A two-electron InAs quantum dot in a magnetic field

Two electrons move in a continuous plane with ħω₀ = 2 meV of parabolic confinement and a perpendicular field of 0.2 T. InAs is modelled by one band with m* = 0.023, dielectric constant 15.2 and |g*| = 15, taking 1 hartree = 27211.4 meV and μ_B = 0.057884 meV/T as exact. Is the ground state a singlet or a triplet?

Bounds on ε, on energies and on the fields at which levels change order are rounded outwards (lower ones down, upper ones up). Percentages come from the printed bounds.

In meV, ½ħω_c = 0.057884 × 0.2/0.023 = 0.503339, ħω = √(2² + 0.503339²) = 2.06237, and the effective hartree is 27211.4 × 0.023/15.2² = 2.70889. So the relative motion is p² + r²/4 + λ/r with λ = √(2.70889/2.06237) = 1.14607. If λ/r raises its lowest level of angular momentum m by ε, the energy is 2.06237(2 + m + ε) − 0.503339m, less 15 × 0.057884 × 0.2 = 0.17365 for the triplets of odd m. Only m ≥ 0 can win.

In the free state, Bazley gives ε ≥ min(λ/⟨r⟩, 2), and first order ε ≤ λ⟨r⟩/(2m + 1). The tangent 1/r ≥ 3/2a − r²/2a³ leaves an oscillator.
m | ⟨r⟩ | Bazley | a | tangent | first order
0 | √(π/2) | 0.914 | 1.7 | 1.0112 + 1(√0.5335 − 1), so 0.741 | 1.437
1 | (3/2)√(π/2) | 0.609 | 2.1 | 0.8186 + 2(√0.7525 − 1), so 0.553 | 0.719
2 | (15/8)√(π/2) | 0.487 | 2.5 | 0.6876 + 3(√0.8533 − 1), so 0.458 | 0.539

Now let f be that state times n powers of r. Rayleigh–Ritz gives upper bounds, and the inner projection λ/r ≥ λ|g⟩⟨g|r|g⟩⁻¹⟨g|, on the functions g = (free Hamiltonian − energy)f, gives lower ones.
m | at λ = 0 | simple bounds | n = 8
0 | 4.125 | [6.009, 7.089] | [6.42826, 6.42827]
1 | 5.510 | [6.766, 6.993] | [6.91054, 6.91055]
2 | 7.243 | [8.247, 8.355] | [8.32485, 8.32486]
The tangent at a = 2.9 puts m = 3 above 9.453 even with the Zeeman term, and rises by about 1.5 for each further m. So the ground state is the m = 0 singlet, with the m = 1 triplet 0.48227 to 0.48229 meV higher. Of the listed m, the simple bounds would leave m = 0 and 1 open.

The first five m have these energies at other fields, where a higher m may lie lower.
B (T) | ħω | λ | m = 0 | m = 1 | m = 2 | m = 3 | m = 4
0 | √(4 + 0²) = 2.000 | 1.164 | [6.261, 6.262] | [7.377, 7.378] | [9.065, 9.066] | [10.897, 10.898] | [12.788, 12.789]
0.05 | √(4 + 0.1258²) = 2.004 | 1.163 | [6.272, 6.273] | [7.222, 7.223] | [8.830, 8.831] | [10.496, 10.497] | [12.310, 12.311]
0.1 | √(4 + 0.2517²) = 2.016 | 1.159 | [6.303, 6.304] | [7.092, 7.093] | [8.629, 8.630] | [10.137, 10.138] | [11.880, 11.881]
0.3 | √(4 + 0.7550²) = 2.138 | 1.126 | [6.629, 6.630] | [6.824, 6.825] | [8.143, 8.144] | [9.091, 9.092] | [10.622, 10.623]
0.4 | √(4 + 1.007²) = 2.239 | 1.100 | [6.897, 6.898] | [6.825, 6.826] | [8.071, 8.072] | [8.777, 8.778] | [10.242, 10.243]
0.6 | √(4 + 1.510²) = 2.506 | 1.040 | [7.598, 7.599] | [7.038, 7.039] | [8.199, 8.200] | [8.484, 8.485] | [9.880, 9.881]

These selected pairs of levels provably change order:
m | n | between (T) | width/upper end | time
0 and 1 | 2 | 0.3717 and 0.3729 | 0.32% | 0.25 s
0 and 1 | 3 | 0.37244 and 0.37249 | 0.013% | 0.23 s
0 and 1 | 4 | 0.37247 and 0.37248 | 0.0027% | 0.21 s
1 and 3 | 8 | 1.88491 and 1.88492 | 0.00053% | 0.30 s